Ising model on the sodalite net, with J₁, J₂, J₃, W and h

The infinite sodalite net has sites (2,1,0), (1,2,0), (2,0,1), (0,2,1), (1,0,2), (0,1,2), repeated with periods (2,2,2), (2,−2,2) and (−2,2,2), with metric R² = x² + y² + z². Each site has a spin σ = ±1, and H = Σ J σᵢσⱼ + Σ W σᵢσⱼσₖ − Σ h σᵢ, counting each pair once, with couplings labelled by symmetry class. W acts on every image of the triangle (2,1,0), (1,2,0), (2,0,1) (4 per site).

class | R² | example | pairs per site
1 | 2 | (2,1,0) to (1,2,0) | 2
2 | 4 | (2,−1,0) to (2,1,0) | 1
3 | 6 | (1,2,0) to (2,0,1) | 4

Bound the ground-state energy per site, E₀, for (J₁, J₂, J₃, W, h) = (4, 1, −2, 1, 3), (−20, 12, 5, 2, 3) and (8, 8, 6, −1, 29).

With spatial averages M = ⟨σ⟩, C = ⟨σᵢσⱼ⟩ and T = ⟨σᵢσⱼσₖ⟩, the energy per site is E = 2J₁C₁ + J₂C₂ + 4J₃C₃ + 4WT − hM. An inequality that holds in every state of a small cluster can be averaged over all the cluster's symmetry images. That makes it a linear constraint on these moments in any configuration, periodic or not. Below, a, b, c, … are the values on a cluster's sites, in order, and brackets give the classes of their pairs. Each step adds a constraint that the last optimum violates, and minimizes E again. The steps were picked from a wider search, with the final certificate known.

For (4, 1, −2, 1, 3), E = −3M + 8C₁ + C₂ − 8C₃ + 4T. Term by term, E ≥ −24 at the moments (M, C₁, C₂, C₃, T) = (1, −1, −1, 1, −1).
On the pair a (2,1,0), b (1,2,0) [in class 1], L₁ = ⟨(1−a)(1−b)⟩ = 1 − 2M + C₁ ≥ 0. It was −2 at the last optimum; now linear programming gives E ≥ −21 at (0, −1, −1, 1, −1).
On the triangle a (2,−1,0), b (2,1,0), c (1,0,2) [ab in class 2; ac, bc in 3], ⟨(a+b−c)²⟩ = 3 + 2C₂ − 4C₃ ≥ 1, as the sum is odd, so L₂ = 1 + C₂ − 2C₃ ≥ 0. It was −2; now E ≥ −19 at (0, −1, 1, 1, −1).
On (2,1,0), (1,2,0), (2,0,1) [bc in class 3; abc in T], ⟨(1−a)(1−b)(1+c) + (1−a)(1+b)(1−c)⟩ = 2 − 2M − 2C₃ + 2T, so L₃ = 1 − M − C₃ + T ≥ 0. It was −1; now E ≥ −16 at (−1, −1, 1, 1, −1).
On the sites of L₁, L₄ = ⟨(1+a)(1+b)⟩ = 1 + 2M + C₁ ≥ 0. It was −2; now E ≥ −15 at (0, −1, 1, 1, 0).
The certificate is E + 15 = L₂ + 4L₃ + (1/2)L₄ + (15/2)(1 + C₁) + 2(1 − C₃), in which no term is negative. From above, a search of periodic cells suggests σ = −1 only at (1,2,0), (3,2,0), (2,0,1), (0,1,2), (0,3,2), (2,0,3), with periods (4,0,0), (0,4,0), (0,0,4) (12-site cell). Per cell 24 of 24, 0 of 12 and 0 of 48 pairs are antiparallel, which matches the optimum, so E₀ = −15.
Relative to the ordering energy (a uniformly random configuration’s energy minus this one’s), 15, the gap went 60%, 40%, 27%, 6.7%, 0, and dropping one constraint reopens it to 13% (L₂), 27% (L₃) or 6.7% (L₄). For general couplings the multipliers are J₂ on L₂, 4W on L₃, (4W − h)/2 on L₄, (4J₁ − 4W + h)/2 on (1 + C₁) and −2J₂ − 4J₃ − 4W on (1 − C₃). Varying h alone, the proof holds for −12 ≤ h ≤ 4.

For (−20, 12, 5, 2, 3), E = −3M − 40C₁ + 12C₂ + 20C₃ + 8T. With L₁ to L₄, E ≥ −83 at (1, 1, −1, −1, −1).
On (1,2,0), (2,0,1) [in class 3], L₅ = ⟨(1−a)(1−b)⟩ = 1 − 2M + C₃ ≥ 0. It was −2; now E ≥ −80 at (0, 1, −1, −1, −1).
On (2,1,0), (1,2,0), (2,0,1) [ab, ac in 1; bc in 3], (b+c−a)² ≥ 1 gives L₆ = 1 − 2C₁ + C₃ ≥ 0. It was −2; now E ≥ −41 at (1/3, 1/3, −1, −1/3, −1).
On (2,−1,0), (2,1,0), (2,0,1) [ac, bc in 1; ab in 2], (a+b−c)² ≥ 1 gives L₇ = 1 − 2C₁ + C₂ ≥ 0. It was −2/3; now E ≥ −40 at (0, 0, −1, −1, −1).
On (1,2,0), (2,0,1), (0,1,2) [all pairs in class 3], (a+b+c)² ≥ 1 gives L₈ = 1 + 3C₃ ≥ 0. It was −2; now E ≥ −33 at (1/3, 1/3, −1/3, −1/3, −1).
On (2,1,0), (1,2,0), (2,0,1) [ab, ac in 1; bc in 3; abc in T], L₉ = ⟨(1+a)(1−b)(1−c)⟩ = 1 − M − 2C₁ + C₃ + T ≥ 0. It was −4/3; now E ≥ −82/3 at (−2/3, 1/3, −1/3, −1/3, −2/3).
On (2,−1,0), (2,1,0) [in class 2], L₁₀ = ⟨(1+a)(1+b)⟩ = 1 + 2M + C₂ ≥ 0. It was −2/3; now E ≥ −77/3 at (−1/3, 1/3, −1/3, −1/3, −1/3).
On a (2,0,−1), b (2,1,0), c (1,2,0), d (3,2,0), e (2,0,1) [ab, bc, bd, be in 1; ae, cd in 2; ac, ad, ce, de in 3], ⟨(a−b+c+d+e)²⟩ = 5 − 8C₁ + 4C₂ + 8C₃ ≥ 1, so L₁₁ = 1 − 2C₁ + C₂ + 2C₃ ≥ 0. It was −2/3; now E ≥ −45/2 at (−1/2, 1/2, 0, 0, −1/2).
On a (2,0,−1), b (2,1,0), c (1,2,0), d (3,2,0), e (2,0,1), add these lines, whose means follow the arrows:
  −2(ab + bc + bd + be) → −8C₁
  2(ae + cd) → 4C₂
  ac + ad + ce + de → 4C₃
  abc + abd + bce + bde → 4T
Over 2⁵ states the least sum is −4, so L₁₂ = 1 − 2C₁ + C₂ + C₃ + T ≥ 0. It was −1/2; now E ≥ −20 at (0, 1/2, 0, 0, 0).
The certificate is E + 20 = 5L₆ + (7/2)L₇ + 3L₉ + (7/2)L₁₁ + 5L₁₂. Take σ = −1 only where x − y − z ≡ 1, 3 mod 8 (24-site cell). Per cell 12 of 48, 12 of 24 and 48 of 96 pairs are antiparallel, which matches the optimum, so E₀ = −20.
Relative to the ordering energy, 20, the gap went 315%, 300%, 105%, 100%, 65%, 37%, 28%, 13%, 0, and dropping one constraint reopens it to 25% (L₆), 12% (L₇), 7.5% (L₉), 12% (L₁₁) or 13% (L₁₂). As C₃ = −(1/2)L₇ + (1/2)L₁₁, any configuration within ε of E₀ has −(1/7)ε ≤ C₃ ≤ (1/7)ε.

For (8, 8, 6, −1, 29), E = −29M + 16C₁ + 8C₂ + 24C₃ − 4T. With L₁ to L₁₂, E ≥ −36 at (0, −1, −1, −1/3, 1).
On the sites of L₇, (a+b+c)² ≥ 1 gives L₁₃ = 1 + 2C₁ + C₂ ≥ 0. It was −2; now E ≥ −89/3 at (1/3, −1/3, −1/3, −1/3, 1).
On the sites of L₉, L₁₄ = ⟨(1−a)(1−b)(1−c)⟩ = 1 − 3M + 2C₁ + C₃ − T ≥ 0. It was −2; now E ≥ −65/3 at (1/3, −1/3, −1/3, −1/3, −1).
On the tetrahedron a (2,0,−1), b (1,2,0), c (3,2,0), d (2,0,1) [ad, bc in 2; ab, ac, bd, cd in 3], ⟨(a+b+c+d−1)²⟩ = 5 − 8M + 4C₂ + 8C₃ ≥ 1, so L₁₅ = 1 − 2M + C₂ + 2C₃ ≥ 0. It was −2/3; now E ≥ −89/5 at (1/5, −8/15, 1/15, −1/3, −1).
On the sites of L₁₁, ⟨(a+b+c+d+e)²⟩ = 5 + 8C₁ + 4C₂ + 8C₃ ≥ 1, so L₁₆ = 1 + 2C₁ + C₂ + 2C₃ ≥ 0. It was −2/3; now E ≥ −49/3 at (1/3, −1/3, 1/3, −1/3, −1).
On a cluster of 12 sites, optimized weights (not listed), checked on all 2¹² states, give L₁₇ = 15 − 23M + 16C₁ + 8C₂ + 25C₃ − T ≥ 0. It was −8/3; now E ≥ −15 at (1/3, −1/3, −1/3, 0, −2/3).
The certificate is E + 15 = (7/2)L₁₄ + (7/2)L₁₅ + (1/2)L₁₆ + (1/2)L₁₇. Take σ = −1 only at (0,1,−6), (0,2,−5), (2,4,−5), (1,0,−2), (0,1,−2), (0,3,−2), (2,4,−1), (1,−2,0), (5,−2,0), (−6,1,0), (−2,1,0), (2,1,0), (6,1,0), (7,2,0), (−6,3,0), (6,5,0), (2,0,1), (0,2,1), (−5,0,2), (0,1,2), (1,4,2), (0,5,2), (0,−2,3), (−2,0,3), (1,2,4), (0,1,6), (1,4,6), (0,−2,7), with periods (4,0,4), (2,6,2), (8,0,−8) (72-site cell). Per cell 84 of 144, 44 of 72 and 168 of 288 pairs are antiparallel, and the moments are (2/9, −1/6, −2/9, −1/6, −1/6), so −15 ≤ E₀ ≤ −128/9. The gap, (1/2)·(1/9) + (1/2)·(13/9) = 7/9, comes from L₁₆ = 1/9 and L₁₇ = 13/9. The search did not close it.
Relative to the ordering energy, 128/9, the gap went 153%, 109%, 52%, 25%, 15%, 5.5%, and dropping one constraint widens it to 44% (L₁₄), 21% (L₁₅), 7.8% (L₁₆) or 15% (L₁₇). The simpler choice of σ = −1 only at (2,0,−1), (0,2,−1), (1,2,0), (1,0,2), (3,0,2), (0,1,2), (1,2,4), with periods (4,0,0), (0,4,0), (2,2,6) (18-site cell) has moments (2/9, −1/9, −1/9, −2/9, −1/9), so the certificate's nonzero terms are L₁₆ = 2/9 and L₁₇ = 16/9, and it lies (1/2)·(2/9) + (1/2)·(16/9) = 1 above the lower bound.

The searches whose results were kept took 3 s.